The transverse-field Ising model on a 10-site fragment of the square lattice, at Γ = 3

With Pauli matrices on 10 sites, H = C − Γ Σ Xᵢ and C = Σ J ZᵢZⱼ over 11 bonds:
J = −1 on 1–2, 1–3, 2–4, 3–4, 4–5, 5–6, 5–8, 7–8, 7–9, 8–10, 9–10
Bound the lowest energy E₀.

Bounds are rounded outwards (lower ones down, upper ones up), and the values g(b) are rounded down before they are summed. Errors come from the printed bounds.

C is least, −11, in 2 configurations, such as all up. So −11 − 10×3 = −41 ≤ E₀ ≤ −30, the energy with every X = 1. Give each site half of its bonds' energy, of size at most ½Σ|J|. Xᵢ anticommutes with that, so E₀ ≥ −√(3² + 0.5²) − 6×√(3² + 1²) − 3×√(3² + 1.5²) ≥ −32.078.

No off-diagonal element is positive, so E₀ ≥ min Hψ/ψ over configurations, for any ψ > 0 (Barta). Take ψ = r^(C/2) with r = 0.85. If flipping site i raises C by 2bᵢ, then Hψ/ψ = Σ g(bᵢ) with g(b) = −b/2 − 3×0.85ᵇ, which is at least −3.343 at b = 3, −3.168 at 2, −3.05 at 1, −3 at 0, −3.03 at −1, −3.153 at −2, −3.385 at −3. The worst configuration at each value of C:
C | configurations | down spins of the worst | Hψ/ψ
−11 | 2 | {} | 3g(3) + 6g(2) + g(1) ≥ −32.087
−9 | 6 | {6} | 2g(3) + 6g(2) + g(1) + g(−1) ≥ −31.774
−7 | 30 | {1} | 3g(3) + 3g(2) + g(1) + 2g(0) + g(−2) ≥ −31.736
−5 | 74 | {5} | 6g(2) + 2g(1) + g(−1) + g(−3) ≥ −31.523
−3 | 148 | {2,3} | 2g(3) + 3g(2) + g(1) + g(−1) + 3g(−2) ≥ −31.729
−1 | 252 | {1,4} | g(3) + 3g(2) + 2g(1) + 3g(−2) + g(−3) ≥ −31.791
1 | 252 | {1,4,6} | g(3) + 3g(2) + 2g(−1) + 3g(−2) + g(−3) ≥ −31.751
3 | 148 | {2,3,5} | 3g(2) + g(1) + g(−1) + 3g(−2) + 2g(−3) ≥ −31.813
5 | 74 | {1,4,8} | g(2) + g(1) + 2g(0) + g(−1) + 3g(−2) + 2g(−3) ≥ −31.477
7 | 30 | {1,4,6,8} | g(2) + 2g(0) + g(−1) + 3g(−2) + 3g(−3) ≥ −31.812
9 | 6 | {1,4,8,9} | g(1) + g(−1) + 6g(−2) + 2g(−3) ≥ −31.768
11 | 2 | {1,4,6,8,9} | g(−1) + 6g(−2) + 3g(−3) ≥ −32.103
So Barta's bound is E₀ ≥ −32.103.

The eigenvector certifies −30.95101 ≤ E₀ ≤ −30.95100. It has mean X ≈ 0.97, and weight ≈ 0.013 on the 2 minima of C. Optimized Barta and Rayleigh bounds, with sizes counted after symmetry, and errors from that upper end relative to the 0.951 that it gains below −30:
  log ψ ∝ C (1 parameter): −32.088 (120%) and −30.937 (1.5%)
  a weight per bond (4 parameters): −32.030 (113%) and −30.937 (1.5%)
  + ZᵢZⱼ at distance 2 (9 parameters): −31.098 (15%) and −30.95066 (0.036%)
  + all ZᵢZⱼ (17 parameters): −31.004 (5.6%) and −30.95095 (<0.01%)
  + any function of each bᵢ (19 parameters): −30.974 (2.4%) and −30.95098 (<0.01%)
Minimizing ⟨H⟩ subject only to ⟨O†O⟩ ≥ 0 needs no enumeration. It gives −30.973 (2.3%; 56 moments) with O spanned by 1 and single Paulis, −30.973 (2.3%; 88 moments) with bond ZZ too and −30.95117 (0.018%; 361 moments, 0.2 s) with all bond strings.

The two simple lower bounds at other fields, each retuned:
Γ | anticommutation ≥ | r | Barta ≥ | E₀ ≤
0.25 | −11.31 | 0.4 | −11.39 | −11.15
1 | −15.02 | 0.656 | −15.10 | −13.57
10 | −100.65 | 0.9514 | −100.66 | −100.27